The best order of 9 unequal ions in a linear harmonic trap

9 classical particles move on the x axis: 2 of kind A (charge q = 1, trap energy 0.5x² + 0.1x), 5 of kind B (charge q = 1, trap energy 0.5x² − 0.5x) and 2 of kind C (charge q = 1, trap energy 0.5x² − 0.2x). A pair at distance r adds qq′/r. Find the order in the ground state, and enclose its energy E₀.

Bounds, including the cost of other orders, are rounded outwards (lower ones down, upper ones up), and the closest rival's energy down and its slack up. Percentages come from the printed bounds.

In a fixed order each pair energy is convex in x′ − x, so it lies above its tangent at trial positions, a constant force qq′/r². The particles then decouple. With G the net force on one from the others and the linear term, minimizing kx²/2 − Gx, where k = q, gives E ≥ E_trial − Σ (kx − G)²/(2k) for that whole order. Take AACCBBBBB at −2.52, −1.69, −0.97, −0.32, 0.32, 0.95, 1.58, 2.27, 3.07. For each later particle, a row gives the distance, the pair energy and the force on that particle.
A₁ | 0.83, 1.2048, 1.452 | 1.55, 0.6452, 0.416 | 2.2, 0.4545, 0.207 | 2.84, 0.3521, 0.124 | 3.47, 0.2882, 0.083 | 4.1, 0.2439, 0.059 | 4.79, 0.2088, 0.044 | 5.59, 0.1789, 0.032
A₂ | 0.72, 1.3889, 1.929 | 1.37, 0.7299, 0.533 | 2.01, 0.4975, 0.248 | 2.64, 0.3788, 0.143 | 3.27, 0.3058, 0.094 | 3.96, 0.2525, 0.064 | 4.76, 0.2101, 0.044
C₃ | 0.65, 1.5385, 2.367 | 1.29, 0.7752, 0.601 | 1.92, 0.5208, 0.271 | 2.55, 0.3922, 0.154 | 3.24, 0.3086, 0.095 | 4.04, 0.2475, 0.061
C₄ | 0.64, 1.5625, 2.441 | 1.27, 0.7874, 0.62 | 1.9, 0.5263, 0.277 | 2.59, 0.3861, 0.149 | 3.39, 0.295, 0.087
B₅ | 0.63, 1.5873, 2.52 | 1.26, 0.7937, 0.63 | 1.95, 0.5128, 0.263 | 2.75, 0.3636, 0.132
B₆ | 0.63, 1.5873, 2.52 | 1.32, 0.7576, 0.574 | 2.12, 0.4717, 0.222
B₇ | 0.69, 1.4493, 2.1 | 1.49, 0.6711, 0.45
B₈ | 0.8, 1.25, 1.563
particle | G | kx | slack
A₁ | −2.517 | −2.52 | 4.5×10⁻⁶
A₂ | −1.703 | −1.69 | 8.5×10⁻⁵
C₃ | −1.004 | −0.97 | 0.00058
C₄ | −0.267 | −0.32 | 0.0014
B₅ | 0.369 | 0.32 | 0.0012
B₆ | 0.821 | 0.95 | 0.0083
B₇ | 1.684 | 1.58 | 0.0054
B₈ | 2.226 | 2.27 | 0.00097
B₉ | 3.091 | 3.07 | 0.00022
The rows' pair energies sum to 3.5764 + 3.7635 + 3.7828 + 3.5573 + 3.2574 + 2.8166 + 2.1204 + 1.25, and the trap adds 9.9065. The minimum for AACCBBBBB is therefore in [34.012, 34.031].

trial for AACCBBBBB | lower | upper | gap/E₀
equal spacing 0.7 from −2.5, matched to the equilibrium | 32.5 | 34.3 | 5.3%
equilibrium rounded to 0.1 | 33.22 | 34.08 | 2.5%
equilibrium rounded to 0.01 | 34.012 | 34.031 | 0.056%
equilibrium rounded to 0.001 | 34.030137 | 34.030204 | 0.00020%

The closest rival, AACBCBBBB, taken at −2.52, −1.69, −0.96, −0.3, 0.31, 0.94, 1.58, 2.27, 3.07, has the unbalanced forces 0.011, 0.051, −0.058, −0.044, 0.041, 0.008, 0.022, −0.052, 0.02, so it can't go below its energy less its slack, 34.218 − 0.007 = 34.211. Certifying all 756 orders at their equilibria, in interval arithmetic, took 1.4 s. The table has the lowest 14 and the highest two.
rank | order | spacings | E, at least
1 | AACCBBBBB | 0.83, 0.72, 0.65, 0.64, 0.62, 0.64, 0.69, 0.80 | 34.030200
2 | AACBCBBBB | 0.83, 0.72, 0.66, 0.61, 0.63, 0.64, 0.69, 0.80 | 34.218
3 | ACACBBBBB | 0.84, 0.68, 0.66, 0.64, 0.62, 0.64, 0.69, 0.80 | 34.240
4 | AACBBCBBB | 0.83, 0.72, 0.66, 0.62, 0.61, 0.65, 0.69, 0.81 | 34.403
5 | AABCCBBBB | 0.83, 0.73, 0.63, 0.62, 0.63, 0.64, 0.69, 0.81 | 34.411
6 | ACABCBBBB | 0.84, 0.69, 0.67, 0.62, 0.63, 0.64, 0.69, 0.81 | 34.429
7 | ACCABBBBB | 0.84, 0.69, 0.63, 0.65, 0.63, 0.64, 0.69, 0.80 | 34.435
8 | CAACBBBBB | 0.78, 0.69, 0.66, 0.64, 0.63, 0.64, 0.69, 0.80 | 34.483
9 | AACBBBCBB | 0.83, 0.72, 0.66, 0.62, 0.61, 0.62, 0.69, 0.81 | 34.592
10 | AABCBCBBB | 0.83, 0.73, 0.63, 0.63, 0.61, 0.65, 0.69, 0.81 | 34.597
11 | ACABBCBBB | 0.84, 0.69, 0.67, 0.62, 0.61, 0.65, 0.69, 0.81 | 34.614
12 | CAABCBBBB | 0.78, 0.70, 0.67, 0.62, 0.63, 0.64, 0.69, 0.81 | 34.672
13 | CACABBBBB | 0.78, 0.70, 0.64, 0.65, 0.63, 0.64, 0.69, 0.81 | 34.678
14 | AABBCCBBB | 0.83, 0.73, 0.64, 0.60, 0.61, 0.65, 0.69, 0.81 | 34.781
755 | BBBBCBCAA | 0.78, 0.65, 0.60, 0.57, 0.58, 0.58, 0.63, 0.75 | 40.43
756 | BBBBBCCAA | 0.78, 0.66, 0.60, 0.58, 0.57, 0.59, 0.63, 0.76 | 40.61
The first equilibrium's energy is at most 34.030201. So 34.030200 ≤ E₀ ≤ 34.030201, and the ground state is AACCBBBBB. Any other order costs at least 0.18 more, about 0.53% of E₀.